Ising model on the hcp lattice, with J₁, J₁′, J₃, J₄, J₅ and J₆

The infinite hcp lattice consists of the integer points (x, y, z) with x − y ≡ 0 mod 3 for even z and x − y ≡ 1 mod 3 for odd z, with metric R² = x² + xy + y² + 2z². Each site has a spin σ = ±1, and H = Σ J σᵢσⱼ, counting each pair once, with couplings labelled by symmetry class.

class | R² | example | pairs per site
1 | 3 | (0,0,0) to (1,1,0), Δz = 0 | 3
1′ | 3 | (0,0,0) to (1,0,1), Δz = ±1 | 3
3 | 8 | (0,0,0) to (0,0,2) | 1
4 | 9 | (0,0,0) to (2,1,1), Δz = ±1 | 6
5 | 11 | (0,0,0) to (1,1,2) | 6
6 | 12 | (0,0,0) to (2,2,0) | 3

Bound the ground-state energy per site, E₀, for (J₁, J₁′, J₃, J₄, J₅, J₆) = (5, 3, 1, 1, −1, 1), (6, 3, −1, 2, 1, 2), (5, 1, 2, 1, 1, 1) and (20, −9, 6, 6, 4, −9).

With spatial averages C = ⟨σᵢσⱼ⟩, the energy per site is E = 3J₁C₁ + 3J₁′C₁′ + J₃C₃ + 6J₄C₄ + 6J₅C₅ + 3J₆C₆. An inequality that holds in every state of a small cluster can be averaged over all the cluster's symmetry images. That makes it a linear constraint on these moments in any configuration, periodic or not. Below, a, b, c, … are the values on a cluster's sites, in order, and brackets give the classes of their pairs. Each step adds a constraint that the last optimum violates, and minimizes E again. The steps were picked from a wider search, with the final certificate known.

For (5, 3, 1, 1, −1, 1), E = 15C₁ + 9C₁′ + C₃ + 6C₄ − 6C₅ + 3C₆. Term by term, E ≥ −40 at the moments (C₁, C₁′, C₃, C₄, C₅, C₆) = (−1, −1, −1, −1, 1, −1).
On the equilateral triangle a (0,0,0), b (1,1,0), c (−1,2,0) [all pairs in class 1], ⟨(a+b+c)²⟩ = 3 + 6C₁ ≥ 1, as the sum is odd, so L₁ = 1 + 3C₁ ≥ 0. It was −2 at the last optimum; now linear programming gives E ≥ −30 at (−1/3, −1, −1, −1, 1, −1).
On the triangle a (0,0,0), b (2,2,0), c (1,1,2) [ac, bc in class 5; ab in 6], (a+b−c)² ≥ 1 gives L₂ = 1 − 2C₅ + C₆ ≥ 0. It was −2; now E ≥ −24 at (−1/3, −1, −1, −1, 1, 1).
On a (1,0,−1), b (1,1,0), c (2,2,0), d (0,3,0), e (1,0,1) [bc, bd, cd in 1; ab, be in 1′; ae in 3; ac, ad, ce, de in 4], ⟨(a+b+c+d+e)²⟩ = 5 + 6C₁ + 4C₁′ + 2C₃ + 8C₄ ≥ 1, so L₃ = 2 + 3C₁ + 2C₁′ + C₃ + 4C₄ ≥ 0. It was −6; now E ≥ −16 at (−1/3, −1, 1, 0, 1, 1).
On the triangular bipyramid a (1,0,−1), b (2,−1,0), c (0,0,0), d (1,1,0), e (1,0,1) [bc, bd, cd in 1; ab, ac, ad, be, ce, de in 1′; ae in 3], ⟨(a+b+c+d+e)²⟩ = 5 + 6C₁ + 12C₁′ + 2C₃ ≥ 1, so L₄ = 2 + 3C₁ + 6C₁′ + C₃ ≥ 0. It was −4; now E ≥ −12 at (−1/3, −1/3, 1, −1/3, 1, 1).
On a (0,0,0), b (1,1,0), c (−1,2,0), d (0,0,2), e (1,1,2) [ab, ac, bc, de in 1; ad, be in 3; ae, bd, cd, ce in 5], ⟨(a+b+c−d−e)²⟩ = 5 + 8C₁ − 4C₃ − 8C₅ ≥ 1, so L₅ = 1 + 2C₁ − C₃ − 2C₅ ≥ 0. It was −8/3; now E ≥ −11 at (−1/3, −2/9, 1/3, −2/9, 0, −1).
On (4,−2,0), (0,0,0), (2,2,0) [all pairs in class 6], (a+b+c)² ≥ 1 gives L₆ = 1 + 3C₆ ≥ 0. It was −2; now E ≥ −10 at (−1/3, −1/9, −1/3, −1/9, 1/3, −1/3).
The certificate is E + 10 = (3/2)L₁ + (3/2)L₂ + (3/2)L₃ + L₄ + (3/2)L₅ + (1/2)L₆, in which no term is negative. From above, a search of periodic cells suggests σ = −1 only where 2x − z ≡ 0, 1, 5 mod 6 (6-site cell). Per cell 12 of 18, 10 of 18, 4 of 6, 20 of 36, 12 of 36 and 12 of 18 pairs are antiparallel, which matches the optimum, so E₀ = −10.
Relative to the ordering energy (a uniformly random configuration’s energy minus this one’s), 10, the gap went 300%, 200%, 140%, 60%, 20%, 10%, 0, and dropping one constraint reopens it to 20% (L₁), 10% (L₂), 53% (L₃), 53% (L₄), 20% (L₅) or 10% (L₆). For general couplings the multipliers are (6J₁ − 5J₁′ + 4J₃ − 10J₄)/6 on L₁, (2J₃ − J₁′ − 2J₄ − 6J₅)/2 on L₂, 3J₄/2 on L₃, (J₁′ − J₄)/2 on L₄, (J₁′ − 2J₃ + 2J₄)/2 on L₅ and (J₁′ − 2J₃ + 2J₄ + 6J₅ + 6J₆)/6 on L₆. Varying J₆ alone, the proof holds for J₆ ≥ 1/2.

For (6, 3, −1, 2, 1, 2), E = 18C₁ + 9C₁′ − C₃ + 12C₄ + 6C₅ + 6C₆. With L₁ to L₆, E ≥ −22 at (−1/3, −1/3, 1, −1/3, −1, −1/3).
On the sites of L₂, (a+b+c)² ≥ 1 gives L₇ = 1 + 2C₅ + C₆ ≥ 0. It was −4/3; now E ≥ −18 at (−1/3, −1/3, 1, −1/3, −1/3, −1/3).
On a (0,0,0), b (1,1,0), c (−1,2,0), d (0,−1,1), e (2,1,1) [ab, ac, bc in 1; ad, be in 1′; ae, bd, cd, ce in 4; de in 6], ⟨(a+b+c+d+e)²⟩ = 5 + 6C₁ + 4C₁′ + 8C₄ + 2C₆ ≥ 1, so L₈ = 2 + 3C₁ + 2C₁′ + 4C₄ + C₆ ≥ 0. It was −4/3; now E ≥ −14 at (−1/3, −1/3, 1, −1/3, −1, 1).
On (0,0,0), (1,1,0), (0,0,2) [ab in 1; ac in 3; bc in 5], (b+c−a)² ≥ 1 gives L₉ = 1 − C₁ − C₃ + C₅ ≥ 0. It was −2/3, but (−1/3, −1/3, 1, 0, −1/3, −1/3) still reaches −14.
On a (0,0,0), b (1,1,0), c (0,−1,1), d (1,0,1), e (2,1,1) [ab, cd, de in 1; ac, ad, bd, be in 1′; ae, bc in 4; ce in 6], ⟨(a+b+c+d+e)²⟩ = 5 + 6C₁ + 8C₁′ + 4C₄ + 2C₆ ≥ 1, so L₁₀ = 2 + 3C₁ + 4C₁′ + 2C₄ + C₆ ≥ 0. It was −2/3; now E ≥ −40/3 at (−1/3, −7/27, 5/9, −7/27, −7/9, 5/9).
The certificate is E + 40/3 = (17/6)L₁ + (5/2)L₇ + (5/2)L₈ + L₉ + L₁₀. Take σ = −1 only where 2x + 3z ≡ 0, 1, 5 mod 6 (6-site cell). Per cell 12 of 18, 10 of 18, 0 of 6, 20 of 36, 24 of 36 and 12 of 18 pairs are antiparallel, and the moments are (−1/3, −1/9, 1, −1/9, −1/3, −1/3), so E₀ = −40/3.
Relative to the ordering energy, 40/3, the gap went 65%, 35%, 5.0%, 5.0%, 0, and dropping one constraint reopens it to 43% (L₁), 25% (L₇), 25% (L₈), 5.0% (L₉) or 5.0% (L₁₀). The simpler choice of σ = −1 only where x + y ≡ 0 mod 2 (4-site cell, B19 order) has moments (−1/3, −1/3, 1, −1/3, −1/3, 1), so the certificate's nonzero term is L₇ = 4/3, and it lies (5/2)·(4/3) = 10/3 above the lower bound.

For (5, 1, 2, 1, 1, 1), E = 15C₁ + 3C₁′ + 2C₃ + 6C₄ + 6C₅ + 3C₆. With L₁ to L₁₀, E ≥ −10 at (−1/3, 0, −1, 0, −1, 1).
On the sites of L₉, (a+b+c)² ≥ 1 gives L₁₁ = 1 + C₁ + C₃ + C₅ ≥ 0. It was −4/3; now E ≥ −29/3 at (−1/3, −1/9, −1/3, −1/9, −1/3, −1/3).
On the sites of L₅, ⟨(a+b+c+d+e)²⟩ = 5 + 8C₁ + 4C₃ + 8C₅ ≥ 1, so L₁₂ = 1 + 2C₁ + C₃ + 2C₅ ≥ 0. It was −2/3; now E ≥ −25/3 at (−1/3, −1/9, 1/3, −1/9, −1/3, −1/3).
On a (0,0,0), b (1,1,0), c (−1,2,0), d (0,−1,1), e (2,1,1), f (−2,3,1), g (0,0,2), k (1,1,2), l (−1,2,2) [ab, ac, bc, gk, gl, kl in 1; ad, be, cf, dg, ek, fl in 1′; ag, bk, cl in 3; ae, af, bd, bf, cd, ce, dk, dl, eg, el, fg, fk in 4; ak, al, bg, bl, cg, ck in 5; de, df, ef in 6], ⟨(a+b+c+d+e+f+g+k+l)²⟩ = 9 + 12C₁ + 12C₁′ + 6C₃ + 24C₄ + 12C₅ + 6C₆ ≥ 1, so L₁₃ = 4 + 6C₁ + 6C₁′ + 3C₃ + 12C₄ + 6C₅ + 3C₆ ≥ 0. It was −2; now E ≥ −22/3 at (−1/3, −2/9, 1/3, 1/9, −1/3, −1/3).
The certificate is E + 22/3 = (11/3)L₁ + (1/6)L₆ + L₇ + (1/2)L₁₂ + (1/2)L₁₃. Take σ = −1 only where 4x + 3z ≡ 0, 1, 2, 3, 8, 9 mod 12 (12-site cell). Per cell 24 of 36, 18 of 36, 4 of 12, 36 of 72, 48 of 72 and 24 of 36 pairs are antiparallel, and the moments are (−1/3, 0, 1/3, 0, −1/3, −1/3), so E₀ = −22/3.
Relative to the ordering energy, 22/3, the gap went 36%, 32%, 14%, 0, and dropping one constraint reopens it to 25% (L₁), 4.5% (L₆), 6.1% (L₇), 4.5% (L₁₂) or 14% (L₁₃). The simpler choice of σ = −1 only where y ≡ 0, 1 mod 4 (8-site cell) has moments (−1/3, 1/3, 1, −1/3, −1/3, −1/3), so the certificate's nonzero term is L₁₂ = 2/3, and it lies (1/2)·(2/3) = 1/3 above the lower bound.

For (20, −9, 6, 6, 4, −9), E = 60C₁ − 27C₁′ + 6C₃ + 36C₄ + 24C₅ − 27C₆. With L₁ to L₁₃, E ≥ −338/3 at (−1/3, 1, 7/9, −5/6, −5/9, 1).
On (0,0,0), (2,2,0), (1,0,1) [ac in 1′; bc in 4; ab in 6], (b+c−a)² ≥ 1 gives L₁₄ = 1 − C₁′ + C₄ − C₆ ≥ 0. It was −11/6; now E ≥ −59 at (−1/3, 14/27, 7/9, −10/27, −5/9, 1/9).
On (0,0,0), (−1,2,0), (1,1,2) [ab in 1; ac, bc in 5], (a+b+c)² ≥ 1 gives L₁₅ = 1 + C₁ + 2C₅ ≥ 0. It was −4/9; now E ≥ −57 at (−1/3, 8/9, 1/3, −4/9, −1/3, −1/3).
On (−1,2,0), (2,1,1), (0,0,2) [ab, bc in 4; ac in 5], (a+b+c)² ≥ 1 gives L₁₆ = 1 + 2C₄ + C₅ ≥ 0. It was −2/9; now E ≥ −56 at (−1/3, 1, 1/3, −1/3, −1/3, −1/3).
On a (0,0,0), b (1,1,0), c (−1,2,0), d (0,−1,1), e (2,1,1), f (−2,3,1), g (0,0,2), k (1,1,2), l (−1,2,2), add these lines, whose means follow the arrows:
  ab + ac + bc + gk + gl + kl → 6C₁
  −(ad + be + cf + dg + ek + fl) → −6C₁′
  ag + bk + cl → 3C₃
  ae + af + bd + bf + cd + ce + dk + dl + eg + el + fg + fk → 12C₄
  ak + al + bg + bl + cg + ck → 6C₅
  −2(de + df + ef) → −6C₆
Over 2⁹ states the least sum is −9, so L₁₇ = 3 + 2C₁ − 2C₁′ + C₃ + 4C₄ + 2C₅ − 2C₆ ≥ 0. It was −2/3; now E ≥ −53 at (−1/3, 1, 1/3, 0, −1/3, 0).
On a (2,−1,0), b (0,0,0), c (3,0,0), d (−1,2,0), e (2,2,0), f (0,3,0), g (1,0,1), k (2,1,1), l (0,2,1), m (1,1,2), add:
  ab + ac + bd + ce + df + ef → 6C₁
  −(ag + bg + ck + dl + ek + fl) → −6C₁′
  al + bk + cl + dk + eg + fg → 6C₄
  am + bm + cm + dm + em + fm → 6C₅
  −(af + be + cd) → −3C₆
Over 2¹⁰ states the least sum is −7, so L₁₈ = 7 + 6C₁ − 6C₁′ + 6C₄ + 6C₅ − 3C₆ ≥ 0. It was −3, but (−1/3, 0, 1/3, 0, −1/3, 1) still reaches −53.
On (0,0,0), (2,2,0), (0,3,0) [bc in 1; ac in a further class 4′, with R² = 9; ab in 6], (b+c−a)² ≥ 1 gives 1 + C₁ − C₆ − C₄′ ≥ 0. On a (0,0,0), b (−2,1,0), c (1,1,0), d (0,0,2), e (−1,2,2) [ab, ac, de in 1; ad in 3; bc in 4′; ae, bd, be, cd, ce in 5], ⟨(a+b+c+d+e)²⟩ = 5 + 6C₁ + 2C₃ + 10C₅ + 2C₄′ ≥ 1, so 2 + 3C₁ + C₃ + 5C₅ + C₄′ ≥ 0. Adding these two cancels C₄′ and leaves L₁₉ = 3 + 4C₁ + C₃ + 5C₅ − C₆ ≥ 0. It was −2/3; now E ≥ −52 at (−1/3, −1/3, 1, −1/3, −1/3, 1).
The certificate is E + 52 = (99/8)L₁ + (3/8)L₃ + 15L₁₄ + (27/8)L₁₇ + L₁₈ + (9/4)L₁₉. Take σ = −1 only where x + y ≡ 0 mod 2 (4-site cell, B19 order). Per cell 8 of 12, 8 of 12, 0 of 4, 16 of 24, 16 of 24 and 0 of 12 pairs are antiparallel, which matches the optimum, so E₀ = −52.
Relative to the ordering energy, 52, the gap went 117%, 13%, 9.6%, 7.7%, 1.9%, 1.9%, 0, and dropping one constraint reopens it to 11% (L₁), 7.7% (L₁₄), 3.5% (L₁₇), 1.9% (L₁₈) or 1.9% (L₁₉). Dropping just L₃ costs nothing. The simpler choice of σ = −1 only where z ≡ 1 mod 2 (2-site cell) has moments (1, −1, 1, −1, 1, 1), so the certificate's nonzero terms are L₁ = 4, L₁₇ = 4, L₁₈ = 16 and L₁₉ = 12, and it lies (99/8)·4 + (27/8)·4 + 16 + (9/4)·12 = 106 above the lower bound.

The searches whose results were kept took 0.6 s, with candidate clusters and inequalities already listed.